Cutting a ring of 11 sites with bonds to first and second neighbours into fragments: lower bounds in the attractive Hubbard model

The 11 sites have one orbital each, and the 22 bonds are 1–2–…–11, 1–3, 1–10, 1–11, 2–4, 2–11, 3–5, 4–6, 5–7, 6–8, 7–9, 8–10 and 9–11. The Hamiltonian is H = −t Σ hᵢⱼ + U Σ nᵢ↑nᵢ↓, where hᵢⱼ = Σσ (c†ᵢσ cⱼσ + h.c.) hops along a bond. Here t = −1 and U = −4, so energies are in units of |t|.

We bound E₀, the lowest energy of this finite lattice model with 10 electrons, using interacting pieces of at most five sites.

Bounds are rounded outwards (lower ones down, upper ones up). Gaps and percentages come from the printed numbers.

From above, the best determinant found gives −26.846 and a Lanczos vector of spin 0 over 213,444 determinants gives E₀ ≤ −28.795, with a hopping energy of −13.6. For a lower bound, put xᵢ = nᵢ − 1 and qᵢ = xᵢ²/2. Since Σxᵢ = −1, the on-site terms equal −4Σqᵢ + 2, and any multiple μ(Σxᵢ + 1) can be subtracted. If H is cut into pieces, E₀ is at least the sum of their lowest eigenvalues, each taken over all electron numbers N and spins S (Anderson's bound).

Start with the stars (a site and its neighbours). Each term is shared equally among those of the 11 pieces that contain it. Here μ = 0, which leaves a constant of 2. Like pieces share a row.

piece | how many | N, S | energy ≥
0.25(h₁₂ + h₂₃ + h₃₄ + h₄₅) + (1/3)(h₁₃ + h₂₄ + h₃₅) − 0.8(q₁ + q₂ + q₃ + q₄ + q₅) | 11 | 6, 0 | −3.230

So E₀ ≥ 2 − 11×3.230 = −33.530. The pieces' ground states disagree: ⟨h₁₃⟩ is −0.85 in {1, 2, 3, 4, 5} but −0.59 in {1, 2, 3, 4, 11} (the symmetry-averaged trial state has −0.71), and ⟨q₁⟩ is 0.339 in {1, 2, 3, 10, 11} but 0.377 in {1, 8, 9, 10, 11} (the trial state has 0.392). Moving a little of a term to the piece where it contributes the higher energy raises the sum.

The next table tunes the shares, then adds a free-electron piece that spans the whole graph (its minimum is −Σ|one-electron levels|), and then lets overlapping pieces trade terms Sᵢ·Sⱼ, xᵢxⱼ and longer hops that cancel in the sum. Each entry has its own tuned μ.

pieces | how many | sites in each | equal | tuned | free piece | trades | gap/hopping energy | seconds
bonds | 22 | 2 | −51.24 | −51.24 | −35.05 | −35.05 | 46% | 0.3
stars | 11 | 5 | −32.99 | −31.74 | −31.47 | −30.87 | 15% | 1.0
connected triples | 44 | 3 | −42.56 | −35.25 | −33.45 | −33.40 | 34% | 0.8
triangles | 11 | 3 | −38.08 | −35.36 | −33.52 | −33.52 | 35% | 0.1
connected sets of four | 88 | 4 | −40.19 | −33.25 | −32.50 | −32.13 | 25% | 2.7
fused triangles (joined in pairs where they share a bond) | 11 | 4 | −34.51 | −33.88 | −32.79 | −32.74 | 29% | 0.3

For the stars, the three steps remove 30%, 6% and 14% of the equal shares' gap.

Here is a whole certificate on the stars, with the shares from the column “trades” rounded. Here μ = −0.41, which leaves a constant of 2.41. Copies are images under the symmetries of H. A piece's slack is its mean in the symmetry-averaged trial state less its bound.

piece | copies | N, S | energy ≥ | slack
0.13(h₁₂ + h₄₅) + 0.29(h₁₃ + h₃₅) + 0.07(h₁₄ + h₂₅) + 0.08h₁₅ + 0.3(h₂₃ + h₃₄) + 0.25h₂₄ − 0.06(q₁ + q₅) − 0.28(q₂ + q₄) − 3.32q₃ + 0.07(x₁ + x₅) + 0.08(x₂ + x₄) + 0.27x₃ − 0.32(S₁·S₂ + S₄·S₅) + 0.41(S₁·S₃ + S₃·S₅) + 0.32(S₂·S₃ + S₃·S₄) − 0.82S₂·S₄ | 11 | 4, 0 | −2.736 | 0.127
0.14(h₁₂ + h₁,₁₁ + h₂₃ + h₃₄ + h₄₅ + h₅₆ + h₆₇ + h₇₈ + h₈₉ + h₉,₁₀ + h₁₀,₁₁) + 0.17(h₁₃ + h₁,₁₀ + h₂₄ + h₂,₁₁ + h₃₅ + h₄₆ + h₅₇ + h₆₈ + h₇₉ + h₈,₁₀ + h₉,₁₁) − 0.14(h₁₄ + h₁₉ + h₂₅ + h₂,₁₀ + h₃₆ + h₃,₁₁ + h₄₇ + h₅₈ + h₆₉ + h₇,₁₀ + h₈,₁₁) − 0.08(h₁₅ + h₁₈ + h₂₆ + h₂₉ + h₃₇ + h₃,₁₀ + h₄₈ + h₄,₁₁ + h₅₉ + h₆,₁₀ + h₇,₁₁) − 0.16(x₁ + x₂ + x₃ + x₄ + x₅ + x₆ + x₇ + x₈ + x₉ + x₁₀ + x₁₁) | 1 | free | −3.347 | 0.836

So E₀ ≥ 2.41 − 11×2.736 − 3.347 = −31.033. The slacks of all copies add up to 2.233, which is this certificate's gap up to rounding, and 63% of that lies in the piece on {1, 2, 3, 4, 5} and its images. The best entry in the table of all the cuts gives −30.87 ≤ E₀ ≤ −28.795.